Raising a lower bound one Pauli string at a time: 6 electrons in 6 orbitals of the cation C=[C+]N with its C1–C2 bond stretched to 2.45 Å

The cation C₂H₄N⁺ (SMILES C=[C+]N, with its heavy atoms numbered from the left), with its C1–C2 bond stretched from 1.27 to 2.45 Å. Its heavy atoms lie along z. Bond lengths in Å: C2–N 1.25. We keep 6 electrons in 6 atom-centred combinations of RHF/def2-SVP orbitals, and freeze the other 16. They are 1 = sp(C2), 2 = py(C2), 3 = py(N), 4 = px(C1), 5 = px(C2), 6 = pz(C1).

We keep only the states in which each of the orbital pairs (2, 3) and (4, 5) holds one up and one down electron. Orbital 1 stays full. Orbital 6 stays empty. Each electron is then a qubit, which is 0 in the first orbital of its pair and 1 in the second. Qubits 1 and 2 are the pairs' up electrons, and 3 and 4 their down electrons. Leaving out states can only raise the energy, so a lower bound for these qubits is not one for the whole active space. In Pauli strings, with rounded coefficients in millihartree and without its constant or any very small terms, H is defined as the average of this sum and its image under the exchange of qubits 1 ↔ 3 and 2 ↔ 4:
−345 X1 + 421 Z1 − 104 X2 − 430 Z2 − 3 Z1X2 − 49 Z1Z2 + 6 X1X3 + 5 X1Z3 + 159 Z1Z3 + 3 X1Z4 − 3 Z1X4 − 63 Z1Z4 + 2 X2X4 + 8 X2Z4 + 177 Z2Z4

E₀ is the lowest eigenvalue of this H. Its energy is linear in the moments, the expectation values of Pauli strings. As H is real, we can take the state to be real, so that strings with an odd number of Y's have moment zero. We also average the state over the exchange, so that a string and its image have the same moment. Minimizing ⟨H⟩ over all values of the moments that meet a chosen set of necessary conditions is a semidefinite program, and gives a lower bound (the moment or sum-of-squares hierarchy, or bootstrap).

The conditions that we impose are:
- Box bounds: every moment is within ±1.
- The square O†O has ⟨O†O⟩ ≥ 0 for every real combination O of the operators in a chosen basis, so that their moment matrix ⟨A†B⟩ is positive semidefinite. The basis can hold 1 and any string on one or two qubits, times i if it has an odd number of Y's. Products follow from X² = Y² = Z² = 1, XY = iZ, YZ = iX and ZX = iY. A moment enters the program when it first appears in H or in a condition, so a larger basis can bring new unknowns. So we test a candidate on the known part of its matrix, leaving out the operators whose products with it are new moments.

This H is small enough to diagonalize, so we do that first. To make a trial state, we take the main kets of the exact lowest state, and optimize and round their amplitudes. This trial state, which we don't normalize, gives an upper bound. Its kets give the qubits in order, with Z = 1 on 0 and Z = −1 on 1.
ψ = 50|1010⟩ + 40|1000⟩ + 40|0010⟩ + 34|1110⟩ + 34|1011⟩ + 23|0110⟩ + 23|1001⟩ + 22|1100⟩ + 22|0011⟩ + 15|0000⟩ + 7|0100⟩ + 7|0001⟩ + 5|1111⟩ + 3|1101⟩ + 3|0111⟩
Its energy is U ≈ −739.277. By the gap we mean U minus the lower bound, and by a gain or loss a rise or fall of the lower bound. We also use E₀ to judge our progress and decide when to stop.

We start with these operators in the basis:
Basis: 1, X1, Z1, X2, Z2, X3, Z3, X4, Z4
The bound is then −963.7.

At each step we look for single operators or small groups that would rule out the current minimizer, and shortlist them, mainly by cheap estimates that use ψ. We try each candidate by solving again, and keep the one that raises the bound most per operator. Those that we show or work through are picked afterwards: the winner, and a sample that favours large gains and violations. Choices are made before rounding, and ties or very near ties are broken arbitrarily. Gains, losses and computed bounds follow from the rounded gaps, so a very small gain or loss shows as zero. Moments, matrix entries, weights and other diagnostics are each rounded from unrounded values, so they can disagree in the last digits, or show as zero when small. Numbers are computed in floating point unless they are called proved. Proved bounds are rounded outwards, and the windows between them come from the printed numbers. By the minimizer we mean the optimal moments, taken near their analytic centre if they aren't unique.

The dual solution is a certificate: it writes ⟨H⟩ as the bound plus nonnegative terms, such as weighted squares. A term's slack is its value in ψ, so the slacks add up to the gap and show where the bound, or ψ, falls short. In a tight certificate, an operator's square can therefore have a large weight only if the operator nearly annihilates ψ. A certificate's split into squares isn't unique, so squares that we quote in different places can come from different splits. In tables, O combines the new operators, and perhaps some already in the basis, so that its square has a negative average at the minimizer.

Step 1. The gap is 224.4. We try 47 candidates, and show 7.
Terms with most slack, taking at most one from each block: the square of Z1 + Z3 − 0.7 Z2 + 1.36 + … with weight 64 has 106.
The off-diagonal moments that lower the minimizer's energy most, relative to ψ, are ⟨X1⟩ = 0.93 (0.86 in ψ; coefficient −345 in ⟨H⟩, counting every term with this moment) and ⟨X2⟩ = 0.89 (0.75 in ψ; coefficient −104 in ⟨H⟩).
add | O | ⟨O†O⟩ | in ψ | gain
iY1 | Z1 − 0.7 iY1 + 0.7 Z2 | −0.71 | 0.46 | 115.3
iY3 | Z3 − 0.7 iY3 + 0.7 Z4 | −0.71 | 0.46 | 115.3
X1X2, Y1Y2 | X1X2 − 0.7 X2 − 0.7 Y1Y2 | −0.71 | 0.46 | 10.5
X1Z2 | Z2 + 0.7 Z1 − 0.7 X1Z2 | −0.71 | 0.46 | 8.8
iZ1Y3 | X2 − X3 + Z3 + iZ1Y3 | −1.6 | 1.0 | 108.5
Z1Z3 | Z1 + Z3 + Z1Z3 + 1 | −1.9 | 0.50 | 103.6
Z3Z4 | Z3Z4 − 0.9 X3 + 1.4 | −1.4 | 1.0 | 10.4
We keep iY1. To see why iY1 and Z1 go together, note that iY1|0010⟩ = Z1|1010⟩. These kets have amplitudes 40 and 50 in ψ, so they cancel in iY1 − 0.8 Z1. Its square averages to 0.27 in ψ, against 1.0 for iY1 alone. The new certificate has iY1 in the square of Z1 − 0.88 iY1 + 0.43 Z3 + 0.65 + …, with weight 183, and its cross terms with iY1 supply −322 of the coefficient −345 of ⟨X1⟩ in ⟨H⟩.

Step 2. The gap is 109.1. We try 50 candidates, and show 8.
Terms with most slack: the square of Z4 + Z2 − 0.03 Z1 − 0.99 + … with weight 88 has 92.
(a) The minimizer has ⟨X2⟩ = 0.89 (0.75 in ψ; coefficient −104 in ⟨H⟩) and ⟨X1Z2⟩ = 0.65 (0.49 in ψ; coefficient 0 in ⟨H⟩). For O = X4 + 0.7 X3Z4 − 1.2,
⟨O†O⟩ = 2.93 − 2.4⟨X2⟩ − 1.68⟨X1Z2⟩ = 2.93 − 2.14 − 1.09 = −0.30, against 0.30 in ψ.
Adding X3Z4 would bring in 4 new moments. It gains 2.3.
(b) The minimizer has ⟨Z2Z4⟩ = −0.60 (0.15 in ψ) and ⟨Z2⟩ = 0.45. For O = Z2 + Z4 − Z2Z4 − 1,
⟨O†O⟩ = 4 + 4⟨Z2Z4⟩ − 8⟨Z2⟩ = 4.00 − 2.40 − 3.60 = −2.00, against 0.07 in ψ.
Adding Z2Z4 would bring in the new moments ⟨X1Z2Z4⟩ and ⟨Z1Z2Z4⟩. It gains 92.2.
Gains from other candidates: X1Z4 → 2.3; iY1Z4 → 2.6; iY2Z3 → 14.6; iY2Z3 and iZ2Y3 → 19.9; Z2X3 → 2.3; iZ2Y4 → 56.0.
We keep Z2Z4.

If a square averages to −v at the minimizer, forcing it up to zero should raise the bound by about kv²/2, where k is its stiffness. A new operator often gains more than that, since it allows other squares too. One extra solve gives the stiffness of every square: 1/k = gᵀ(∇²Φ)⁻¹g, where g is the gradient of that average with respect to the independent moments, and Φ = −μ Σ log det is the interior-point solver's barrier, summed over the blocks and scalar inequalities, at the central path's point with μ = gap/200. These estimates can be a poor guide, so we leave them out of a step's table, or its set of worked examples, if that has an estimate far above the gap.

Step 3. The gap is 16.93. We try 50 candidates, and show 9.
Terms with most slack: the square of Z1 − 0.83 iY1 + 0.45 Z3 + 0.76 + … with weight 148 has 8.1.
Off the diagonal, the energy is lowered most by ⟨X2⟩ = 0.82 (0.75 in ψ; coefficient −104 in ⟨H⟩), ⟨X1X3⟩ = 0.48 (0.74 in ψ; coefficient 6 in ⟨H⟩) and ⟨X1Z4⟩ = 0.12 (0.50 in ψ; coefficient 3 in ⟨H⟩).
The minimizer has ⟨X2Z4⟩ = 0.82 (0.63 in ψ; coefficient 8 in ⟨H⟩), ⟨Z2Z4⟩ = −0.03 (0.15 in ψ), ⟨X2⟩ = 0.82 (0.75 in ψ; coefficient −104 in ⟨H⟩) and ⟨Z2⟩ = 0.49. For O = Z4 + 0.8 X4 − 0.8 iZ2Y4 − 1,
⟨O†O⟩ = 3.28 − 1.6⟨X2Z4⟩ − 2⟨Z2⟩ + 1.28⟨Z2Z4⟩ − 1.6⟨X2⟩ = 3.28 − 1.31 − 0.98 − 0.04 − 1.31 = −0.36, against 0.12 in ψ.
Adding iZ2Y4 would bring in the new moments ⟨Y2Y4⟩ and ⟨Y1Z2Y4⟩, and give the enlarged matrix the lowest eigenvalue −0.21, whose eigenvector's square has stiffness 860, which suggests a gain of 19, except that a gain can't exceed the gap. It gains 8.70.
Other candidates:
add | lowest eigenvector of the enlarged matrix | eigenvalue −v | eigenvector's square in ψ | k | kv²/2 | gain
iY2 | 0.6 iY2 + 0.4 X2 − 0.4 Z2 − 0.4 X3 + … | −0.34 | 0.054 | 500 | 29 | 9.36
iY4 | 0.6 iY4 + 0.4 X4 − 0.4 Z4 − 0.4 X1 + … | −0.34 | 0.054 | 500 | 29 | 9.36
iY1X2, Z1X2 | 0.5 Z1 − 0.5 Z1X2 − 0.4 iY1 + 0.4 iY1X2 + … | −0.19 | 0.013 | 410 | 7.4 | 1.93
Z1X2 | 0.6 Z1 − 0.4 Z1X2 − 0.3 X1 + 0.5 + … | −0.076 | 0.10 | 1000 | 2.9 | 1.29
iZ1Y3 | 0.6 X3 − 0.5 Z3 − 0.3 X2 − 0.3 iZ1Y3 + … | −0.081 | 0.11 | 1500 | 4.9 | 8.84
X1Z4 | 0.6 X1 − 0.5 X1Z4 − 0.3 Z2 − 0.3 + … | −0.29 | 0.092 | 150 | 6.3 | 1.93
Y1Y4, Z1Z4 | 0.6 Z1Z4 − 0.5 Z1 + 0.4 Y1Y4 − 0.3 X4 + … | −0.18 | 0.093 | 540 | 8.7 | 2.30
Z1Z4 | 0.6 Z1 − 0.4 Z1Z4 − 0.4 X1 + 0.4 + … | −0.11 | 0.11 | 630 | 3.8 | 2.10
We keep iY2. Note that iY2|1110⟩ = Z2|1010⟩. These kets have amplitudes 34 and 50 in ψ, so they cancel in iY2 − 0.68 Z2. Its square averages to 0.44 in ψ, against 1.0 for iY2 alone. The new certificate has iY2 in the square of Z2 − 0.59 iY2 + 0.53 Z4 − 0.7 + …, with weight 115.

Step 4. The gap is 7.57. We try 43 candidates, and show 6.
Off the diagonal, the energy is lowered most by ⟨X1X3⟩ = 0.49 (0.74 in ψ; coefficient 6 in ⟨H⟩).
The minimizer has ⟨X1X3⟩ = 0.49 (0.74 in ψ; coefficient 6 in ⟨H⟩) and ⟨X1⟩ = 0.82. For O = X1 + X3 − X1X3 − 1,
⟨O†O⟩ = 4 + 4⟨X1X3⟩ − 8⟨X1⟩ = 4.00 + 1.96 − 6.56 = −0.60, against 0.10 in ψ.
Adding X1X3 would bring in the new moments ⟨X1X2X3⟩, ⟨X1Z2X3⟩ and ⟨X1Z2X3Z4⟩, and give eigenvalue −0.15 and stiffness 440, so we expect 5.0. It gains 2.96.
Other candidates:
add | eigenvector | −v | in ψ | k | kv²/2 | gain
iY1X3, Z1X3 | 0.5 Z1 − 0.5 Z1X3 − 0.5 iY1 + 0.5 iY1X3 + … | −0.15 | 0.021 | 440 | 5.0 | 1.98
Z1X3, iZ1Y3 | 0.6 Z1 − 0.4 Z1X3 + 0.4 Z3 + 0.4 + … | −0.091 | 0.0052 | 1700 | 7.0 | 7.03
iZ1Y3 | 0.5 Z1 + 0.4 Z3 + 0.2 iZ1Y3 + 0.4 + … | −0.040 | 0.0035 | 13000 | 10 | 7.02
Z1Z3 | 0.4 Z1 + 0.4 Z3 + 0.3 Z1Z3 + 0.7 + … | −0.10 | 0.008 | 1200 | 6.0 | 4.27
iX2Y4 | 0.4 Z4 − 0.4 Z2Z4 − 0.3 iX2Y4 + 0.5 + … | −0.015 | 0.029 | 1200 | 0.14 | 0.14
We keep iZ1Y3. The new certificate has iZ1Y3 in the square of Z1 − 0.85 iY1 + 0.25 iZ1Y3 + 0.93 + …, with weight 131.

Step 5. The gap is 0.550. We try 44 candidates, and show 6.
Terms with most slack: the square of Z1 − 0.87 iY1 + 0.48 Z3 + 1.04 + … with weight 139 has 0.32.
add | eigenvector | −v | in ψ | k | kv²/2 | gain
iY1X3 | 0.7 iY1 − 0.5 Z1 − 0.3 iY1X3 − 0.2 + … | −0.0024 | 0.0012 | 55000 | 0.16 | 0.081
Z1X3 | 0.6 Z1 − 0.3 Z1X3 + 0.3 iZ1Y3 + 0.4 + … | −0.0010 | 0.0014 | 19000 | 0.010 | 0.013
Z1Z4 | 0.5 Z2 − 0.4 X1 − 0.1 Z1Z4 + 0.5 + … | −0.0059 | 0.0027 | 6900 | 0.12 | 0.043
iY2X3 | 0.5 X1 + 0.4 X4 − 0.07 iY2X3 − 0.4 + … | −0.0013 | 0.0050 | 3100 | 0.003 | 0.006
iY2Z3 | 0.5 X2 − 0.4 X1 + 0.03 iY2Z3 + 0.5 + … | −0.00059 | 0.0022 | 7600 | 0.001 | 0.005
iZ2Y3 | 0.5 X3 − 0.4 Z3 − 0.4 X4 + 0.07 iZ2Y3 + … | −0.0036 | 0.0023 | 8100 | 0.052 | 0.109
We keep iZ2Y3.

Step 6. The gap is 0.441. We try 39 candidates, and show 8.
The minimizer has ⟨Z1Z3⟩ = −0.0031 (−0.008 in ψ), ⟨Y1Y3⟩ = 0.2700 (0.2682 in ψ; coefficient 0 in ⟨H⟩) and ⟨X1X3⟩ = 0.7351. For O = X1 − X3 + iY1Z3 − iZ1Y3,
⟨O†O⟩ = 4 − 4⟨X1X3⟩ − 4⟨Z1Z3⟩ − 4⟨Y1Y3⟩ = 4.0000 − 2.9404 + 0.0124 − 1.0800 = −0.0080, against 0.0015 in ψ.
Adding iY1Z3 would bring in the new moment ⟨Y1Y2Z3⟩, and give eigenvalue −0.0031 and stiffness 160, so we expect 0.001. It gains 0.014.
Other candidates:
add | eigenvector | −v | in ψ | k | kv²/2 | gain
iY3 | 0.5 iY3 − 0.4 iY1 − 0.4 Z3 − 0.4 iY2 + … | −0.0030 | 0.00063 | 320 | 0.001 | 0.018
Z1X3 | 0.5 X1 − 0.4 iZ1Y3 + 0.4 Z1X3 − 0.5 + … | −0.00011 | 0.00071 | 1900 | <0.001 | 0.000
X1Z4, iY1Z4 | 0.7 X1 − 0.4 iY1 − 0.2 X1Z4 − 0.5 + … | −0.0025 | 0.0021 | 3300 | 0.010 | 0.056
iZ1Y4 | 0.5 Z1 − 0.4 X1 − 0.05 iZ1Y4 + 0.7 + … | −0.00068 | 0.00070 | 10000 | 0.002 | 0.067
iY2Z3 | 0.5 iY2 + 0.4 X2 + 0.05 iY2Z3 − 0.4 + … | −0.00051 | 0.0018 | 120000 | 0.016 | 0.018
iZ2Y4 | 0.6 Z2Z4 − 0.5 iY2 − 0.5 iZ2Y4 − 0.3 + … | −0.0026 | 0.0013 | 9300 | 0.031 | 0.063
iY3Z4 | 0.5 iY1 − 0.4 X3 − 0.04 iY3Z4 + 0.5 + … | −0.0011 | 0.00056 | 86000 | 0.052 | 0.056
We keep iZ1Y4.

Step 7. The gap is 0.374. We try 45 candidates, and show 7.
add | eigenvector | −v | in ψ | k | kv²/2 | gain
iY1X3 | 0.7 iY1 − 0.5 Z1 − 0.3 iY1X3 − 0.2 X2 + … | −0.0018 | 0.00086 | 8200 | 0.013 | 0.039
Z1Z4 | 0.7 Z2 − 0.5 iY2 − 0.4 X4 − 0.2 Z1Z4 + … | −0.0015 | 0.0021 | 4900 | 0.006 | 0.021
Y2Y4 | 0.6 Z2Z4 − 0.4 Z1 + 0.4 iY1 + 0.2 Y2Y4 + … | −0.0056 | 0.0010 | 1100 | 0.017 | 0.030
iY2Z4 | 0.5 Z2Z4 − 0.5 iY2Z4 + 0.4 Z2 − 0.3 + … | −0.0017 | 0.0012 | 20000 | 0.029 | 0.039
iZ2Y4 | 0.5 iZ2Y4 − 0.4 Z2Z4 + 0.3 iY2 − 0.3 Z4 + … | −0.0091 | 0.0017 | 6.2 | <0.001 | 0.075
iY3Z4 | 0.4 X3 − 0.4 iY1 + 0.05 iY3Z4 − 0.6 + … | −0.0011 | 0.00038 | 66000 | 0.040 | 0.039
iZ3Y4 | 0.4 iY1 − 0.4 X3 − 0.04 iZ3Y4 + 0.6 + … | −0.00088 | 0.00062 | 51000 | 0.020 | 0.021
We keep iZ2Y4.

With 7 operators added, the bound is −739.576 and the gap is 0.299. We stop here, because little is left to gain in this way.

Putting every allowed operator into the basis would leave a gap of 0.203.

For a proof in whole numbers, we take the conditions that we chose, and leave out operators or split blocks wherever that loses little. We then search for whole numbers near their sum-of-squares certificate for 20⟨H⟩, by lattice reduction and simulated annealing, having found nothing good enough for 10⟨H⟩. Each Gram matrix W below is given by its lower triangle. It is positive semidefinite, since in Gaussian elimination every pivot is positive, and so Σ W_AB ⟨A†B⟩ ≥ 0.

1: 3944
Z1: 2455 3235
iY1: −2089 −2909 2644
Z2: −1622 −252 213 1356
Z4: −1355 −352 317 1027 853
Z2Z4: 743 −28 −7 −684 −581 740
Z3: 1403 1434 −1249 −252 −222 28 739
iY2: 510 7 19 −546 −352 0 78 446
X3: −615 −371 284 136 75 −40 −289 −46 199
iZ2Y4: 169 31 0 −121 −80 −178 30 206 0 183
iZ1Y3: 645 639 −544 −68 −65 6 347 0 −156 0 174
X1: 74 332 −352 −75 −84 40 74 27 60 −9 0 151
X2: −170 −39 26 40 53 −69 −23 58 14 0 −19 23 73
X4: −146 −20 25 107 134 −110 9 2 −23 0 8 −14 20 51
iZ2Y3: −82 −8 0 45 28 −17 −22 −20 22 −6 −12 11 4 −1 4
iZ1Y4: −59 −66 58 7 13 0 −28 0 6 −4 −13 −4 3 4 0 2
Pivots: 3944, 1707, 21, 137, 43, 144, 9.4, 1.0, 0.69, 0.11, 0.22, 0.29, 0.24, 0.17, 0.19, 0.02

Subtract the averages of all these from 20⟨H⟩. For example, these coefficients of 20⟨H⟩ split as follows:
⟨X1⟩: −6900 = −6900 (Gram matrices)
⟨X2⟩: −2080 = −2080 (Gram matrices)
⟨X1X3⟩: 120 = 120 (Gram matrices)
⟨X1Z3⟩: 100 = 100 (Gram matrices)
⟨X1Z4⟩: 60 = 60 (Gram matrices)
⟨Z1X4⟩: −60 = −60 (Gram matrices)
⟨X2X4⟩: 40 = 40 (Gram matrices)
⟨X2Z4⟩: 160 = 160 (Gram matrices)
Every moment cancels, and the remainder is −14794.
So E₀ ≥ −14794/20. The computed bound was −739.576, so this shorter proof gives up 0.124.

With the trial state, we have proved −739.700 ≤ E₀ ≤ −739.277, a window of 0.423. Our earlier diagonalization gave E₀ ≈ −739.480, so the lower bound is off by 0.220 and the upper by 0.203.